Low levels of a sum of two powers, bounded by tangent power laws

In the continuum in three dimensions, H = −∇² + V(r) (ħ = 1, mass ½), with V(r) = r^(3/2) − 1/√r. A level (n,ℓ) has n radial nodes and angular momentum ℓ. Bound (0,0), (0,1), (0,2), (1,1), (2,0), (1,2), (0,4), (2,1) and (1,3), with errors relative to each level's kinetic energy.

Bounds are rounded outwards (lower ones down, upper ones up). Errors and gaps come from the printed numbers.

Here V′ = 0.5/r^(3/2) + 1.5√r is positive, and V″ = 0.75(1 − 1/r²)/√r. If V is a convex function of h(r), each tangent c + a h lies below V and bounds every level from below, by min–max. Concavity gives upper bounds. Any contact radius t is valid. The tables round the best t, and give the tangent's a and c, the level in the potential a h, and the bound that results. Errors are measured from the middle of the node count's intervals, in the last table.

For h = −1/r, rV″ + 2V′ = 0.25/r^(3/2) + 3.75√r is positive, so V is convex in h. Then a = 0.5√t (1 + 3t²) and c = 0.5(5t² − 1)/√t. The Coulomb levels give E ≥ c − 0.25a²/N², with N = n + ℓ + 1. This is best where t³V′ = 0.5t^(3/2) (1 + 3t²) equals 2N².
level | N | t | a | c | level of a h | lower | error
(0,0) | 1 | 1 | 2.000 | 2.000 | −1.000 | 1.00 | 55%
(0,1) | 2 | 1.55 | 5.109 | 4.423 | −1.631 | 2.79 | 34%
(0,2) | 3 | 1.99 | 9.085 | 6.664 | −2.293 | 4.37 | 25%
(1,1) | 3 | 1.99 | 9.085 | 6.664 | −2.293 | 4.37 | 61%
(2,0) | 3 | 1.99 | 9.085 | 6.664 | −2.293 | 4.37 | 86%
(1,2) | 4 | 2.4 | 14.16 | 8.972 | −3.133 | 5.83 | 50%
(0,4) | 5 | 2.7 | 18.7896 | 10.787 | −3.530 | 7.25 | 16%
(2,1) | 4 | 2.4 | 14.16 | 8.972 | −3.133 | 5.83 | 72%
(1,3) | 5 | 2.7 | 18.7896 | 10.787 | −3.530 | 7.25 | 42%

For h = r², rV″ − V′ = −1.25/r^(3/2) − 0.75√r is negative, so V is concave in h. Then a = 0.25(1/t² + 3)/√t and c = 0.25(t² − 5)/√t. The oscillator gives E ≤ c + M√a, with M = 4n + 2ℓ + 3. This is best where t³V′ = 0.5t^(3/2) (1 + 3t²) equals 0.5M².
level | M | t | a | c | level of a h | upper | error
(0,0) | 3 | 1.3 | 0.7875 | −0.726 | 2.662 | 1.94 | 16%
(0,1) | 5 | 1.78 | 0.6213 | −0.343 | 3.941 | 3.60 | 7.5%
(0,2) | 7 | 2.2 | 0.5405 | −0.027 | 5.146 | 5.12 | 4.8%
(1,1) | 9 | 2.5 | 0.49964 | 0.198 | 6.362 | 6.56 | 10%
(2,0) | 11 | 2.8 | 0.46727 | 0.424 | 7.519 | 7.95 | 13%
(1,2) | 11 | 2.8 | 0.46727 | 0.424 | 7.519 | 7.95 | 8.0%
(0,4) | 11 | 2.8 | 0.46727 | 0.424 | 7.519 | 7.95 | 2.9%
(2,1) | 13 | 3.1 | 0.44075 | 0.655 | 8.631 | 9.29 | 10%
(1,3) | 13 | 3.1 | 0.44075 | 0.655 | 8.631 | 9.29 | 6.6%

For h = −1/√r, rV″ + 3V′/2 = 3√r is positive, so V is convex in h. Then a = 1 + 3t² and c = 4t^(3/2). By scaling, E ≥ c + ε a^(4/3), where ε is a node-count bound for −∇² − 1/√r.
level | ε | t | a | c | level of a h | lower | error
(0,0) | −0.43805 | 1.08 | 4.4992 | 4.489 | −3.254 | 1.23 | 38%
(0,1) | −0.28662 | 1.61 | 8.7763 | 8.171 | −5.189 | 2.98 | 24%
(0,2) | −0.22151 | 2 | 13.00 | 11.314 | −6.771 | 4.54 | 18%
(1,1) | −0.20981 | 2.1 | 14.23 | 12.173 | −7.235 | 4.93 | 43%
(2,0) | −0.19756 | 2.3 | 16.87 | 13.952 | −8.548 | 5.40 | 58%
(1,2) | −0.17682 | 2.5 | 19.75 | 15.811 | −9.440 | 6.37 | 35%
(0,4) | −0.15918 | 2.7 | 22.870 | 17.746 | −10.333 | 7.41 | 12%
(2,1) | −0.16942 | 2.6 | 21.28 | 16.769 | −9.991 | 6.77 | 50%
(1,3) | −0.15424 | 2.8 | 24.520 | 18.741 | −10.987 | 7.75 | 30%

For h = r^(3/2), rV″ − V′/2 = −1/r^(3/2) is negative, so V is concave in h. Then a = 1/(3t²) + 1 and c = −4/(3√t). By scaling, E ≤ c + ε a^(4/7), where ε is a node-count bound for −∇² + r^(3/2).
level | ε | t | a | c | level of a h | upper | error
(0,0) | 2.7081 | 1.27 | 1.207 | −1.183 | 3.015 | 1.84 | 8.7%
(0,1) | 4.2509 | 1.75 | 1.10884 | −1.0079 | 4.5094 | 3.502 | 2.5%
(0,2) | 5.7052 | 2.2 | 1.06887 | −0.8989 | 5.9265 | 5.028 | 1.2%
(1,1) | 6.9661 | 2.5 | 1.05333 | −0.8433 | 7.1760 | 6.333 | 2.7%
(2,0) | 8.2269 | 2.8 | 1.0425 | −0.797 | 8.425 | 7.63 | 3.8%
(1,2) | 8.3108 | 2.8 | 1.04252 | −0.7968 | 8.5109 | 7.715 | 1.6%
(0,4) | 8.4507 | 2.8 | 1.04252 | −0.7968 | 8.6542 | 7.858 | 0.44%
(2,1) | 9.521 | 3.1 | 1.034686 | −0.75728 | 9.70833 | 8.952 | 2.3%
(1,3) | 9.6237 | 3.1 | 1.0347 | −0.7573 | 9.8131 | 9.056 | 1.1%

A validated node count gives the true levels. They are shown with the gap between the best bounds above, the uncertified kinetic energy and mean radius, and the local power 1 + rV″/V′ there:
level | E between | envelope gap | ⟨T⟩ | ⟨r⟩ | power
(0,0) | 1.726 and 1.727 | 47% | 1.31 | 1.20 | 1.12
(0,1) | 3.4539 and 3.4540 | 27% | 1.94 | 1.70 | 1.29
(0,2) | 4.9982 and 4.9983 | 19% | 2.55 | 2.11 | 1.36
(1,1) | 6.2507 and 6.2508 | 45% | 3.09 | 2.36 | 1.39
(2,0) | 7.493 and 7.494 | 61% | 3.63 | 2.62 | 1.41
(1,2) | 7.6559 and 7.6560 | 37% | 3.66 | 2.69 | 1.41
(0,4) | 7.8417 and 7.8418 | 12% | 3.71 | 2.79 | 1.42
(2,1) | 8.8575 and 8.8576 | 52% | 4.18 | 2.91 | 1.42
(1,3) | 9.0113 and 9.0114 | 31% | 4.21 | 2.99 | 1.43

Of the eight steps between these levels in order of energy, the envelopes prove (0,0) < (0,1) and (0,1) < (0,2). Convexity in −1/r itself (Baumgartner–Grosse–Martin) puts (1,1) above (0,2), (2,0) above (1,1), (2,1) above (1,2) and (1,3) above (0,4), in fact by 1.3, 1.2, 1.2 and 1.2. Concavity in r² puts (2,0) below (1,2), (1,2) below (0,4) and (2,1) below (1,3), in fact by 0.16, 0.19 and 0.15.